A one-dimensional cluster A₂BC with contact forces

The real line holds two bosons A of mass 3, one particle B of mass 2 and one particle C of mass 3. H = Σpᵢ²/2mᵢ + Σgᵢⱼδ(xᵢ − xⱼ) over six pairs (ħ = 1), where g(AA) = −1, g(AB) = −1, g(AC) = −4 and g(BC) = 1. Is A₂BC stable, and where is the bottom E of its spectrum?

Decimal bounds, including those on the margin of stability, are rounded outwards (lower ones down, upper ones up). Percentages come from the printed bounds.

A pair of reduced mass μ has the cusp exp(−κ|x|), with κ = −μg: κ(AA) = 1 × 3/2 = 3/2, κ(AB) = 1 × 6/5 = 6/5, κ(AC) = 4 × 3/2 = 6 and κ(BC) = −1 × 6/5 = −6/5. So A₂ is bound at −½ × 3/2 × 1 = −3/4, AB is bound at −½ × 6/5 × 1 = −3/5 and AC is bound at −½ × 6 × 4 = −12.

Hall–Post: the internal kinetic energy is the sum of the pairs' relative ones with weights (mᵢ + mⱼ)/11, and each weight divides that pair's energy. Dropping the BC repulsion leaves E ≥ −(3/4)/(6/11) − 2 × (3/5)/(5/11) − 2 × 12/(6/11) = −9603/200 = −48.0150.

Barta: E is at least the least Hψ/ψ of any positive ψ. The product ψ of the six cusps cancels every δ, and decays in each gap at the rate a = Σκ of the pairs spanning it. With vᵢ = −∂ᵢ ln ψ/mᵢ, the six orderings up to reflection have
ordering | a | v | Hψ/ψ = −Σ½mv² | probability, rounded to sum to 1
AABC | 87/10, 72/5, 54/5 | −29/10, −19/10, 9/5, 18/5 | −2523/200 − 1083/200 − 81/25 − 486/25 = −4071/100 | 0.0220
AACB | 87/10, 72/5, 6/5 | −29/10, −19/10, 22/5, 3/5 | −2523/200 − 1083/200 − 726/25 − 9/25 = −4743/100 | 0.1978
ABAC | 87/10, 15/2, 54/5 | −29/10, 3/5, −11/10, 18/5 | −2523/200 − 9/25 − 363/200 − 486/25 = −3423/100 | 0.0422
ABCA | 87/10, 15/2, 87/10 | −29/10, 3/5, −2/5, 29/10 | −2523/200 − 9/25 − 6/25 − 2523/200 = −2583/100 | 0.0524
ACAB | 87/10, 15/2, 6/5 | −29/10, 2/5, 21/10, 3/5 | −2523/200 − 6/25 − 1323/200 − 9/25 = −1983/100 | 0.3797
BAAC | 6/5, 15/2, 54/5 | −3/5, −21/10, −11/10, 18/5 | −9/25 − 1323/200 − 363/200 − 486/25 = −2823/100 | 0.3059
The least value, in AACB, proves E ≥ −4743/100 = −47.4300. The probabilities go as 1/Πa, and averaging with their unrounded values gives E ≤ −29.2393.

The v need not be a gradient. Squaring ∂ᵢ + mᵢvᵢ proves E ≥ −max Σ½mv² whenever the separation speeds of two neighbours, before and after their exchange, add up to at least −2g: 2 for AA, 2 for AB, 8 for AC and −2 for BC. The optimum rounds to this, with v reversed and negated in mirror images.
ordering | v | Σ½mv²
AABC | −2.6, −1.6, 1.95, 2.91 | 30.48465
AACB | −2.43, −1.43, 3.49, 0.53 | 30.47575
ABAC | −2.69, 0.48, −1.07, 3.43 | 30.44925
ABCA | −3.18, 0.63, −0.37, 3.13 | 30.4662
ACAB | −3.35, −0.21, 2.87, 1.06 | 30.37885
BAAC | −0.91, −2.08, −1.08, 3.78 | 30.4999
In ACAB, for instance, AC has 3.14 + 4.86 = 8 with CAAB, CA has 3.08 + 4.92 = 8 with AACB and AB has −1.81 + 3.81 = 2 with ACBA. Hence E ≥ −30.4999.

For an upper bound, let the rate in a gap depend freely on the two groups that it separates: a = 8.9 for A–ABC, 1.6 for B–A₂C, 11.3 for C–A₂B, 12.9 for A₂–BC and 8.8 for AB–AC.
ordering | probability, rounded to sum to 1 | v | Σ½mv² | contacts Σga
AABC | 0.0335 | −89/30, −4/3, 0.8, 113/30 | 37.79 | −8.9 − 12.9 + 11.3 = −10.5
AACB | 0.2362 | −89/30, −4/3, 113/30, 0.8 | 37.79 | −8.9 − 51.6 + 1.6 = −58.9
ABAC | 0.0490 | −89/30, 0.05, −5/6, 113/30 | 35.53 | −8.9 − 8.8 − 45.2 = −62.9
ABCA | 0.0623 | −89/30, 0.05, −1/30, 89/30 | 26.41 | −8.9 + 8.8 − 35.6 = −35.7
ACAB | 0.3463 | −89/30, 1/30, 2.4, 0.8 | 22.48 | −35.6 − 35.2 − 1.6 = −72.4
BAAC | 0.2727 | −0.8, −2.4, −5/6, 113/30 | 31.60 | −1.6 − 8.8 − 45.2 = −55.6
The unrounded entries give E ≤ −29.8252, and sums of 3, 8 and 24 such functions, with identical particles told apart and then symmetrized, give −29.8940, −30.0118 and −30.0516 (1.3 s).

Against E ≤ −30.0516, relative gaps are 60% for Hall–Post, 58% for Barta and 1.3% for the unrounded v, whose bound is −30.4513 (70 ms). Dropping the BC repulsion lowers that to −32.048. Uncertified, the optimum's multipliers (and the trial state) give probability 0.298 (0.335) to ACAB, 0.265 (0.266) to BAAC and 0.277 (0.251) to AACB, the trial state's three likeliest orderings, while ⟨δ⟩ is 4.42 (4.65) for AA, 1.54 (1.46) for AB, 6.82 (6.72) for AC and 1.14 (1.22) for BC.

The same bound on the fragments gives thresholds of at least −29.5156 for B + A₂C, −63/5 for AB + AC, at least −12.0480 for A + ABC, at least −2.5975 for C + A₂B and −3/4 for A₂ + BC. So A₂BC is stable, by at least 0.5360, or about 1.8% of |E|.